The ground-state spin of V₁₁ as a sawtooth chain of 5 triangles

All 11 sites are V⁴⁺ (s = 1/2). H = Σ J Sᵢ·Sⱼ over 15 bonds (model values, cm⁻¹):
J = 120 on 1–3, 3–5, 5–7, 7–9, 9–11
J = 60 on 1–2, 2–3, 3–4, 4–5, 5–6, 6–7, 7–8, 8–9, 9–10, 10–11
Without diagonalizing, which total spin from 1/2 to 11/2 has the least energy E(S)? M is the total Sᶻ.

Bounds are rounded outwards (lower ones down, upper ones up). Differences and the percentage come from the printed bounds.

Lieb–Mattis fails on the loop 1–2–3–1, with its 3 antiferromagnetic bonds. A best collinear state turns 3, 7, 11 down and frustrates 1–2, 4–5, 5–6, 8–9, 9–10, for an energy −300 + 2×75 = −150 and |M| = 5/2. Others tie with it at |M| = 1/2 and 3/2.

S(A) sums the spins on the sites A, and a ⊗ b → c gives the sizes of two spins and of their sum. In a coupled state Sᵢ acts as gᵢS(A) (projection theorem), with g = 1 at first. Joining A to B adds the energy K times the product S(A)·S(B), where K = Σ J gᵢgⱼ over the bonds between them:
  Align S(4,7) to 1: g = 1/2.
  Align S(6,9) to 1: g = 1/2.
  Align S(8,11) to 1: g = 1/2.
  S₁ with S₃, 1/2 ⊗ 1/2 → 0: product (0 − 0.75 − 0.75)/2 = −0.75, K = 120, energy −90.
  S(4,7) with S₅, 1 ⊗ 1/2 → 1/2: product (0.75 − 2 − 0.75)/2 = −1, K = 60×(1/2) + 120×(1/2) = 90, energy −90; g scales by (2 − 1)/0.75 = 4/3 and −1/3.
  S(8,11) with S₁₀, 1 ⊗ 1/2 → 1/2: product (0.75 − 2 − 0.75)/2 = −1, K = 60×(1/2) = 30, energy −30; g scales by (2 − 1)/0.75 = 4/3 and −1/3.
  S(4,5,7) with S(8,10,11), 1/2 ⊗ 1/2 → 1: product (2 − 0.75 − 0.75)/2 = 0.25, K = 60×(2/3)×(2/3) = 80/3, energy 20/3; g scales by 1/2 and 1/2.
  S(4,5,7,8,10,11) with S(6,9), 1 ⊗ 1 → 0: product (0 − 2 − 2)/2 = −2, K = 2×60×(−1/6)×(1/2) + 2×60×(1/3)×(1/2) + 2×120×(1/3)×(1/2) = 50, energy −100.
So min E ≤ −2×90 − 30 + 20/3 − 100 = −910/3, with S = 1/2 carried by S₂. A matrix-product state certifies E(1/2) ≤ −325.25. Any sector with a lower bound above that is out.

Split H − 140M into solvable pieces, whose minima add up to a lower bound. M′ is a piece's own M:
  30 S₁·S₂ − 30M′ is least at 1/2 ⊗ 1/2 → 0: 30×(−0.75) − 30×0 = −22.5; likewise S₁₀·S₁₁
  5 S₁·S₃ − 5M′ is least at 1/2 ⊗ 1/2 → 0: 5×(−0.75) − 5×0 = −3.75; likewise S₉·S₁₁
  20 S₅·S₇ − 20M′ is least at 1/2 ⊗ 1/2 → 0: 20×(−0.75) − 20×0 = −15
  55 S₃·S(1,5) is least at 1/2 ⊗ 1 → 1/2: 55×(−1) = −55; likewise S₉·S(7,11)
  30 S₃·S(1,2,4) − 60M′ is least at 1/2 ⊗ 3/2 → 1: 30×(−1.25) − 60×1 = −97.5; likewise S₉·S(8,10,11)
  35 S₅·S(3,7) is least at 1/2 ⊗ 1 → 1/2: 35×(−1) = −35; likewise S₇·S(5,9)
  30 S₅·S(4,6) − 45M′ is least at 1/2 ⊗ 1 → 1/2: 30×(−1) − 45×(1/2) = −52.5; likewise S₇·S(6,8)
  15 S(1,2,3)² − 45M′ is least at spin 1/2: 15×0.75 − 45×(1/2) = −11.25; likewise S(9,10,11)²
  15 S(3,4,5)² − 30M′ is least at spin 1/2: 15×0.75 − 30×(1/2) = −3.75; likewise S(7,8,9)²
  15 S(5,6,7)² − 45M′ is least at spin 1/2: 15×0.75 − 45×(1/2) = −11.25
Bonds in several pieces get their full J: 2×30 = 60 on 1–2, 2–3, 3–4, 4–5, 5–6; 55 + 2×30 + 5 = 120 on 1–3; 55 + 35 + 30 = 120 on 3–5; 2×35 + 30 + 20 = 120 on 5–7 (and bonds equivalent by symmetry). The pieces' fields total 60 + 45 + 30 + 5 = 140 on 1, 3, 9, 11; 60 + 45 + 30 = 135 on 2, 4, 8, 10; 2×45 + 30 + 20 = 140 on 5, 7; 3×45 = 135 on 6. The field missing on single spins costs at most 5×5×(1/2) = 12.5. Subtract the squares' s(s+1) terms, 168.75. The sum is −2×22.5 − 2×3.75 − 15 − 2×55 − 2×97.5 − 2×35 − 2×52.5 − 2×11.25 − 2×3.75 − 11.25 − 12.5 − 168.75 = −770, so at M = S, E(S) ≥ −770 + 140S. That reaches −325.25 at S ≈ 3.18, and excludes S ≥ 7/2.

A moment bound minimizes ⟨H⟩ requiring only ⟨O†O⟩ ≥ 0 for spin polynomials O of a given degree (at degree 3, scalars and vectors on connected sites), and that S² acts as S(S+1) in the moments used. Optimality adds two facts about a sector's lowest state: ⟨[H, Sᵢ·Sⱼ×Sₖ]⟩ = 0, and ⟨[O, [H, O]]⟩ ≥ 0 for O = Σ c Sᵢ·Sⱼ. Certified bounds on E(S) (costs are for S = 1/2), with a dash where one wasn't run:
S | multiplets | degree 1 (30 moments, <0.1 s) ≥ | degree 2 (540, 0.4 s) ≥ | + optimality (540, 1 s) ≥ | + degree 3 (1176, 2 s) ≥ | trial ≤
1/2 | 132 | −506.26 | −334.04 | −331.62 | −326.78 | −325.25
3/2 | 165 | −506.26 | −332.58 | −330.25 | −325.37 | −324.33
5/2 | 110 | −506.26 | −314.39 | – | – | –
The spins not listed are already excluded.

Degree 1 removes none; degree 2 removes S = 5/2; optimality removes none; degree 3 removes none. E(1/2) is enclosed to 1.53 cm⁻¹ (0.47% of 325.25). The bounds don't decide between S = 1/2 and 3/2. The trial energy for S = 3/2 is 0.92 cm⁻¹ above that for 1/2, and E(3/2) is enclosed to 1.04.

Uncertified, symmetrized ⟨Sᵢ·Sⱼ⟩ at S = 1/2 in the last relaxation (trial state in brackets), for one bond of each symmetry class: −0.25 (−0.20) on 1–2, −0.60 (−0.62) on 1–3, 0.12 (0.09) on 2–3, 0.01 (0.07) on 3–4, −0.31 (−0.31) on 3–5, −0.30 (−0.35) on 4–5, −0.12 (−0.11) on 5–6, −0.37 (−0.36) on 5–7.